Bounds on ground-state correlations in the extended Hubbard model on the diamond lattice at n = 2/3

Spin-½ electrons move on an infinite three-dimensional lattice with sites A and B in each cell. Each cell's bonds, with the far end's cell offset in brackets, are A–B, B–A(1,0,0), B–A(0,1,0), B–A(0,0,1). Each site has four bonds.

  H = Σ_bonds [−t T_ij + V n_i n_j] + Σ_sites U d_i,

with T_ij = Σ_σ (c†_iσ c_jσ + h.c.), n_i = n_i↑ + n_i↓ and d_i = n_i↑ n_i↓. Here t = 1, V = 1 and U = 2. There are n = 2/3 electrons per site, or 4/3 per cell, and e is the ground-state energy per site. What can be proved about ⟨d(A000)⟩ and ⟨T(A000,B000)⟩ and about other local means, in any ground state averaged over the translations and point symmetries of H? Sites are named by position, so B100 is site B of cell (1,0,0).

Bounds and proved ranges are rounded outwards (lower ends down, upper ends up), and a tiny safety margin can shift even round values. Percentages and ratios come from the printed numbers.

Averaging also over spin rotations changes none of the means bounded here. The state's expectation values (moments) have the given density, and obey four more kinds of constraint. Minimizing and maximizing a mean over all symmetric moments that do so is a semidefinite program, whose dual certifies the range.

Positivity: ⟨O†O⟩ ≥ 0 for every O on one bond, and for all linear combinations of the following. Operators are taken from windows: those of radius 0 to 2, counted in bonds, around the sites A000 B000 A001 hold 3, 11 and 33 sites. The largest supplies c_i; b_i. That of radius 1 supplies S_i; {n_i, n_i²}; c_i c_i; c†_i c_j; c_i c_j; ñ_i c_j; S_i c_j; c†_i c_j c_j; S_i S_j. Here a pair i, j is a bond; ñ_i = n_i − 1; b_iσ = (2n_i,−σ − 1)c_iσ; S is the spin. Adjoints and all spin components are included. Positivity is also imposed for all O on the sites A000 B000 A001 A010. These involve 689 moments and give e ≥ −0.802.

Energy: a ground state lies below every trial state. Uncorrelated sites, filled at random so as to minimize just the on-site terms, have energy 8/9. A Hartree–Fock state with no appreciable local spins and about equal densities on all sites gives e ≤ −0.546. Separate rods holding 3/4 of the bonds, in matrix-product states of bond dimension 50, give e ≤ −0.369. So the moments' energy is held below −0.546.

Stationarity: ⟨[H, O]⟩ = 0 for every number-conserving O. A search among O of low degree gave five independent equations with no new moments, raising the bound to −0.801.

Stability: the state is a ground state of H − μN for some chemical potential μ, so ⟨O†[H − μN, O]⟩ ≥ 0. This is imposed for linear combinations of one-site operators from the window of radius 1. Since μ is unknown, they have to conserve N. For Hermitian O it is the sum rule ⟨[O, [H, O]]⟩ ≥ 0, and with X_ij = Σ_σ (c†_iσ c_jσ + h.c.) n_i,−σ:
  O = d(A000) gives 4⟨X(A000,B000)⟩ ≥ 0;
  O = n(A000) gives 4⟨T(A000,B000)⟩ ≥ 0.

The table has the proved ranges as constraints are added, and then as some are weakened again.
constraints | ⟨d(A000)⟩ | ⟨T(A000,B000)⟩ | seconds
single bonds and energy | 0.000 to 0.314 | 0.439 to 1.334 | <0.1
positivity and energy | 0.016 to 0.233 | 0.503 to 0.802 | 6
+ stationarity | 0.035 to 0.201 | 0.531 to 0.802 | 6
+ stability | 0.035 to 0.201 | 0.531 to 0.802 | 6
no energy ceiling | 0.000 to 0.334 | −0.001 to 0.802 | 6
no energy ceiling and no stability | 0.000 to 0.334 | −0.802 to 0.802 | 6
For ⟨d(A000)⟩, stationarity narrows the range by 24%. With no ceiling it is 2.0 times as wide. For ⟨T(A000,B000)⟩, stationarity narrows the range by 9.4%. With no ceiling it is 3.0 times as wide, and there stability cuts 50% of the range.

With all constraints, and P_ij = c†_i↑ c†_i↓ c_j↓ c_j↑ + h.c., the proved ranges are these, beside uncertified values.
mean | bonds apart | proved range | best trial state
⟨d(A000)⟩ | 0 | 0.035 to 0.201 | 0.111
⟨T(A000,B000)⟩ | 1 | 0.531 to 0.802 | 0.757
⟨T(A000,A001)⟩ | 2 | −0.045 to 0.317 | 0.175
⟨S(A000)·S(B000)⟩ | 1 | −0.135 to 0.023 | −0.054
⟨S(A000)·S(A001)⟩ | 2 | −0.112 to 0.103 | −0.003
⟨n(A000) n(B000)⟩ | 1 | 0.097 to 0.426 | 0.373
⟨n(A000) n(A001)⟩ | 2 | 0.342 to 0.846 | 0.441
⟨P(A000,B000)⟩ | 1 | −0.099 to 0.228 | 0.072

The sign of the spin correlation is left open for ⟨S(A000)·S(B000)⟩ and ⟨S(A000)·S(A001)⟩. The energy itself is known to 18% of the 1.435 gained over the uncorrelated sites: −0.801 ≤ e ≤ −0.546.